A lower bound worked in full for HNCHF with C–F at 1.9 Å, (4e, 4o)

The model geometry is planar Cs, with these bond lengths in Å: C–N 1.25; C–F 1.34; N–H1 1.02; C–H2 1.09. Angles: F–C–N 125°, H2–C–N 124°, H1–N–C 112°. Dihedral: F–C–N–H1 0°. From there C–F is set to 1.9 Å, the pieces moving rigidly. H is the Coulomb Hamiltonian of 4 electrons in the 4 natural orbitals of a ¹A′ CASSCF/def2-SVP solution, with 10 inner orbitals (9 a′, 1 a″) kept full.

Orbitals (Cs labels; main atomic weights):
1 (a″): π(C–N); N 2p 56%, C 2p 44%
2 (a′): σ(C–F); F 2p 71%, C 2p 22%
3 (a′): σ*(C–F); C 2p 44%, F 2p 28%
4 (a″): π*(C–N); C 2p 55%, N 2p 45%

With E_pq = Σ_σ a†_pσ a_qσ, and leaving out the constant energy of the nuclei and inner orbitals, H = Σ h_pq E_pq + ½ Σ (pq|rs)(E_pq E_rs − δ_qr E_ps). The integrals below, rounded to whole millihartrees (mEh), define this finite model, whose lower bounds say nothing about the continuum. Those not related to them by permutation symmetry are zero.
h₁₁ = −1591, h₂₂ = −1766, h₃₃ = −1449, h₄₄ = −1290, h₁₄ = 66, h₂₃ = 22
(11|11) = 518, (22|22) = 643, (33|33) = 599, (44|44) = 553, (11|22) = 282, (11|33) = 352, (11|44) = 521, (22|33) = 585, (22|44) = 308, (33|44) = 387
(12|12) = 5, (13|13) = 11, (14|14) = 162, (23|23) = 221, (24|24) = 8, (34|34) = 19
(11|14) = 44, (11|23) = 85, (12|13) = 7, (12|24) = −6, (12|34) = −8, (13|24) = −8, (13|34) = −12, (14|22) = −60, (14|23) = −24, (14|33) = −75, (14|44) = 22, (22|23) = −157, (23|33) = −64, (23|44) = 98, (24|34) = 12

Enclose its lowest singlet energy E by a trial state and a certificate short enough to check.

Energy bounds are rounded outwards (lower ones down, upper ones up), and floors on eigenvalues and the certificate's constant are rounded down. Gaps come from the printed energies.

The determinant Φ with occupations |2200⟩ has E₀ = 2h₁₁ + 2h₂₂ + (11|11) + (22|22) + 4(11|22) − 2(12|12) = −4435. These orthogonal functions have its spin:
E₃₂²Φ/2, with coupling to Φ (23|23) = 221, lies −2h₂₂ + 2h₃₃ − (22|22) + (33|33) − 4(11|22) + 4(11|33) + 2(12|12) − 2(13|13) = 858 above it
E₄₁²Φ/2, with coupling to Φ (14|14) = 162, lies −2h₁₁ + 2h₄₄ − (11|11) + (44|44) − 4(11|22) + 4(22|44) + 2(12|12) − 2(24|24) = 735 above it
E₃₁²E₄₂²Φ/4, with coupling to Φ 0
On Φ and these, H − E₀ has the lower triangle [0; 221, 858; 162, 0, 735; 0, 162, 221, 1619]. The coefficients 1, −0.24, −0.21, 0.05 give E ≤ −4435 − 96.7672/1.1042 ≤ −4522.63. Full CI, which is numerically exact, gives E ≤ −4523.956, so the correlation energy E₀ − E is 88.956 mEh.

On 4 electrons, H is a sum over pairs of K = (h + h′)/3 + v, where h and h′ act on the pair's two electrons and v is their repulsion. A singlet has on average 3 singlet and 3 triplet pairs. Each costs at least K's lowest eigenvalue for its spin (the D condition). The normalized pair 11 has 2×(−1591)/3 + 518 = −542.7, and 12 has (−1591 − 1766)/3 + 282 ± 5. Here are K's blocks, as rounded lower triangles, each with a floor on its eigenvalues that was proved by exact elimination.
Singlet 11, 14, 22, 23, 33, 44: [−542.7; 93.3, −277.3; 5.0, −8.5, −534.3; 9.9, −16.0, −211.7, −265.7; 11.0, −17.0, 221.0, −80.1, −367.0; 162.0, 62.2, 8.0, 17.0, 19.0, −307.0] ≥ −729.0
Singlet 12, 13, 24, 34: [−832.0; 99.3, −650.3; −44.0, −32.0, −702.7; −32.0, −65.0, 117.3, −507.0] ≥ −880.9
Triplet 12, 13, 24, 34: [−842.0; 85.3, −672.3; 32.0, 16.0, −718.7; 16.0, 41.0, 93.3, −545.0] ≥ −881.7
Triplet 14: at least −601.4
Triplet 23: at least −707.7
So E ≥ −3×880.9 − 3×881.7 = −5287.8, a gap of 859% of the correlation energy.

Holes give the Q condition. The full shell has the Fock elements F₁₁ = −1591 + 518 + 2×282 − 5 + 2×352 − 11 + 2×521 − 162 = 1059, F₂₂ = −1766 + 643 + 2×282 − 5 + 2×585 − 221 + 2×308 − 8 = 993, F₃₃ = −1449 + 599 + 2×352 − 11 + 2×585 − 221 + 2×387 − 19 = 1547, F₄₄ = −1290 + 553 + 2×521 − 162 + 2×308 − 8 + 2×387 − 19 = 1506, F₁₄ = −120 and F₂₃ = 148, and the energy tr(h + F) = −991. Its 4 holes have −F for h and the same repulsion, and form 3 singlet and 3 triplet pairs.
Singlet 11, 14, 22, 23, 33, 44: [−188.0; 118.8, −172.0; 5.0, −8.5, −19.0; 9.9, −16.0, −291.8, −40.7; 11.0, −17.0, 221.0, −160.3, −432.3; 162.0, 87.7, 8.0, 17.0, 19.0, −451.0] ≥ −545.3
Singlet 12, 13, 24, 34: [−397.0; 42.7, −505.7; −26.0, −32.0, −517.0; −32.0, −47.0, 60.7, −611.7] ≥ −648.1
Triplet 12, 13, 24, 34: [−407.0; 28.7, −527.7; 14.0, 16.0, −533.0; 16.0, 23.0, 36.7, −649.7] ≥ −663.0
Triplet 14: −496.0
Triplet 23: at least −482.7
So E ≥ −991 − 3×648.1 − 3×663.0 = −4924.3, a gap of 450%.

Subtracting squares first does better. Let γ_pq = ⟨E_pq⟩ and Γ_pq,rs = Σ_στ ⟨a†_pσ a†_qτ a_sτ a_rσ⟩ = Γ_qp,sr = Γ_rs,pq in a real state, so that ⟨H⟩ = Σ h_pq γ_pq + ½ Σ (pr|qs) Γ_pq,rs. ‖B‖² is ⟨B†B⟩ summed over any spin components, P†_pq = a†_p↑a†_q↓ + a†_q↑a†_p↓ (one term if p = q), and σ_pq = a†_p σ a_q with Pauli's matrices.
s₁ = ‖P†₂₂ − 0.59P†₂₃ + 0.24P†₃₃‖² = 1.7538 − 1.3481γ₂₂ − 0.4057γ₃₃ + 1.4632γ₂₃ + 0.5Γ₂₂,₂₂ + 0.3481Γ₂₃,₂₃ + 0.3481Γ₂₃,₃₂ + 0.0288Γ₃₃,₃₃ − 1.18Γ₂₂,₂₃ + 0.24Γ₂₂,₃₃ − 0.2832Γ₂₃,₃₃
s₂ = ‖P†₁₁ + 0.34P†₁₄ + 0.2P†₄₄‖² = 1.2712 − 1.1156γ₁₁ − 0.1556γ₄₄ − 0.816γ₁₄ + 0.5Γ₁₁,₁₁ + 0.1156Γ₁₄,₁₄ + 0.1156Γ₁₄,₄₁ + 0.02Γ₄₄,₄₄ + 0.68Γ₁₁,₁₄ + 0.2Γ₁₁,₄₄ + 0.136Γ₁₄,₄₄
s₃ = ‖E₁₄ + 0.22E₄₁ − 0.13E₂₃ − 0.11E₃₂‖² = 0.0484γ₁₁ + 0.0121γ₂₂ + 0.0169γ₃₃ + γ₄₄ + 1.0484Γ₁₄,₄₁ + 0.029Γ₂₃,₃₂ + 0.44Γ₁₁,₄₄ − 0.2772Γ₁₂,₄₃ − 0.3084Γ₁₃,₄₂ + 0.0286Γ₂₂,₃₃
s₄ = ‖E₂₃ + 0.23E₃₂ + 0.16E₁₄ − 0.04E₄₁‖² = 0.0016γ₁₁ + 0.0529γ₂₂ + γ₃₃ + 0.0256γ₄₄ + 0.0272Γ₁₄,₄₁ + 1.0529Γ₂₃,₃₂ − 0.0128Γ₁₁,₄₄ − 0.0064Γ₁₂,₄₃ + 0.3016Γ₁₃,₄₂ + 0.46Γ₂₂,₃₃
s₅ = ‖σ₁₁ − 0.28σ₂₃‖² = 3γ₁₁ + 0.2352γ₃₃ − 3Γ₁₁,₁₁ − 0.1568Γ₂₃,₂₃ − 0.0784Γ₂₃,₃₂ + 0.56Γ₁₂,₁₃ + 1.12Γ₁₂,₃₁
s₆ = ‖σ₂₃ − 0.25σ₃₂ + 0.06σ₄₁‖² = 0.0108γ₁₁ + 0.1875γ₂₂ + 3γ₃₃ − 0.0072Γ₁₄,₁₄ − 0.0036Γ₁₄,₄₁ − 2.125Γ₂₃,₂₃ − 1.0625Γ₂₃,₃₂ − 0.24Γ₁₂,₃₄ − 0.12Γ₁₂,₄₃ + 0.06Γ₁₃,₂₄ + 0.03Γ₁₃,₄₂ + 1.5Γ₂₂,₃₃
s₇ = ‖E₂₁ − 0.82E₂₄ − 0.6E₃₄‖² = γ₁₁ + 1.0324γ₄₄ − 1.64γ₁₄ + Γ₁₂,₂₁ + 0.6724Γ₂₄,₄₂ + 0.36Γ₃₄,₄₃ − 1.64Γ₁₂,₂₄ − 1.2Γ₁₃,₂₄ + 0.984Γ₂₄,₄₃
s₈ = ‖P†₁₁ + 0.87P†₂₂‖² = 1.7569 − γ₁₁ − 0.7569γ₂₂ + 0.5Γ₁₁,₁₁ + 0.37845Γ₂₂,₂₂ + 0.87Γ₁₁,₂₂

In ⟨H⟩ − 362s₁ − 258s₂ − 136s₃ − 30s₄ − 8.8s₅ − 39.2s₆ − 5s₇ − 1.3s₈, these coefficients change:
constant: −1.7538×362 − 1.2712×258 − 1.7569×1.3 ≥ −965.13
γ₁₁: −1591 + 1.1156×258 − 0.0484×136 − 0.0016×30 − 3×8.8 − 0.0108×39.2 − 5 + 1.3 ≈ −1340.33
γ₂₂: −1766 + 1.3481×362 − 0.0121×136 − 0.0529×30 − 0.1875×39.2 + 0.7569×1.3 ≈ −1287.59
γ₃₃: −1449 + 0.4057×362 − 0.0169×136 − 30 − 0.2352×8.8 − 3×39.2 ≈ −1454.1
γ₄₄: −1290 + 0.1556×258 − 136 − 0.0256×30 − 1.0324×5 ≈ −1391.79
γ₁₄: 132 + 0.816×258 + 1.64×5 ≈ 350.73
γ₂₃: 44 − 1.4632×362 ≈ −485.68
Γ₁₁,₁₁: 259 − 0.5×258 + 3×8.8 − 0.5×1.3 = 155.75
Γ₁₂,₂₁: 5 − 5 = 0
Γ₁₄,₁₄: 521 − 0.1156×258 + 0.0072×39.2 ≈ 491.46
Γ₁₄,₄₁: 162 − 0.1156×258 − 1.0484×136 − 0.0272×30 + 0.0036×39.2 ≈ −11.08
Γ₂₂,₂₂: 321.5 − 0.5×362 − 0.37845×1.3 ≈ 140.01
Γ₂₃,₂₃: 585 − 0.3481×362 + 0.1568×8.8 + 2.125×39.2 ≈ 543.67
Γ₂₃,₃₂: 221 − 0.3481×362 − 0.029×136 − 1.0529×30 + 0.0784×8.8 + 1.0625×39.2 ≈ 101.8
Γ₂₄,₄₂: 8 − 0.6724×5 ≈ 4.64
Γ₃₃,₃₃: 299.5 − 0.0288×362 ≈ 289.07
Γ₃₄,₄₃: 19 − 0.36×5 = 17.2
Γ₄₄,₄₄: 276.5 − 0.02×258 = 271.34
Γ₁₁,₁₄: 88 − 0.68×258 = −87.44
Γ₁₁,₂₂: 5 − 0.87×1.3 ≈ 3.87
Γ₁₁,₄₄: 162 − 0.2×258 − 0.44×136 + 0.0128×30 ≈ 50.94
Γ₁₂,₁₃: 170 − 0.56×8.8 ≈ 165.07
Γ₁₂,₂₄: −12 + 1.64×5 = −3.8
Γ₁₂,₃₁: 14 − 1.12×8.8 ≈ 4.14
Γ₁₂,₃₄: −16 + 0.24×39.2 ≈ −6.59
Γ₁₂,₄₃: −48 + 0.2772×136 + 0.0064×30 + 0.12×39.2 ≈ −5.4
Γ₁₃,₂₄: −16 − 0.06×39.2 + 1.2×5 ≈ −12.35
Γ₁₃,₄₂: −48 + 0.3084×136 − 0.3016×30 − 0.03×39.2 ≈ −16.28
Γ₁₄,₄₄: 44 − 0.136×258 ≈ 8.91
Γ₂₂,₂₃: −314 + 1.18×362 = 113.16
Γ₂₂,₃₃: 221 − 0.24×362 − 0.0286×136 − 0.46×30 − 1.5×39.2 ≈ 57.63
Γ₂₃,₃₃: −128 + 0.2832×362 ≈ −25.48
Γ₂₄,₄₃: 24 − 0.984×5 = 19.08
Sharing each, unrounded, among its equal moments gives new integrals, and a new K.
Singlet 11, 14, 22, 23, 33, 44: [−582.05; 20.84, −430.33; 3.87, −8.49, −578.37; 9.90, −16.00, −34.46, −268.43; 11.00, −16.97, 57.63, −132.49, −391.25; 50.94, 88.97, 8.00, 16.97, 19.00, −385.18] ≥ −595.11
Singlet 12, 13, 24, 34: [−593.97; 3.66, −568.48; −3.45, −14.32, −580.49; −6.00, −28.55, 26.59, −544.43] ≥ −594.94
Triplet 12, 13, 24, 34: [−593.97; −0.48, −590.48; −0.35, 1.96, −589.76; −0.59, 4.55, 7.51, −578.83] ≥ −594.06
Triplet 14: at least −408.17
Triplet 23: at least −472.03
So E ≥ −965.13 − 3×595.11 − 3×594.06 = −4532.64, a gap of 9.8%, and with the short trial state −4532.64 ≤ E ≤ −4522.63.

What each square buys, with the weights optimized afresh each time:
square | E ≥ with those up to it | E ≥ with all but it
s₁ | −4755 | −4956
s₂ | −4595.9 | −4702.9
s₃ | −4579.3 | −4566.9
s₄ | −4564.8 | −4532.8
s₅ | −4547.3 | −4564.3
s₆ | −4541.5 | −4543.6
s₇ | −4534.1 | −4539.7
s₈ | −4531.9 | −4534.1

A semidefinite program over all squares of aa, a†a† and a†a (DQG) certifies −4525.567 (a gap of 1.8%, in 0.02 s). Adding T1 and T2′, the sums of two squares of cubic operators whose three-electron terms cancel, gives −4523.977 (a gap of 0.024%, in 0.04 s).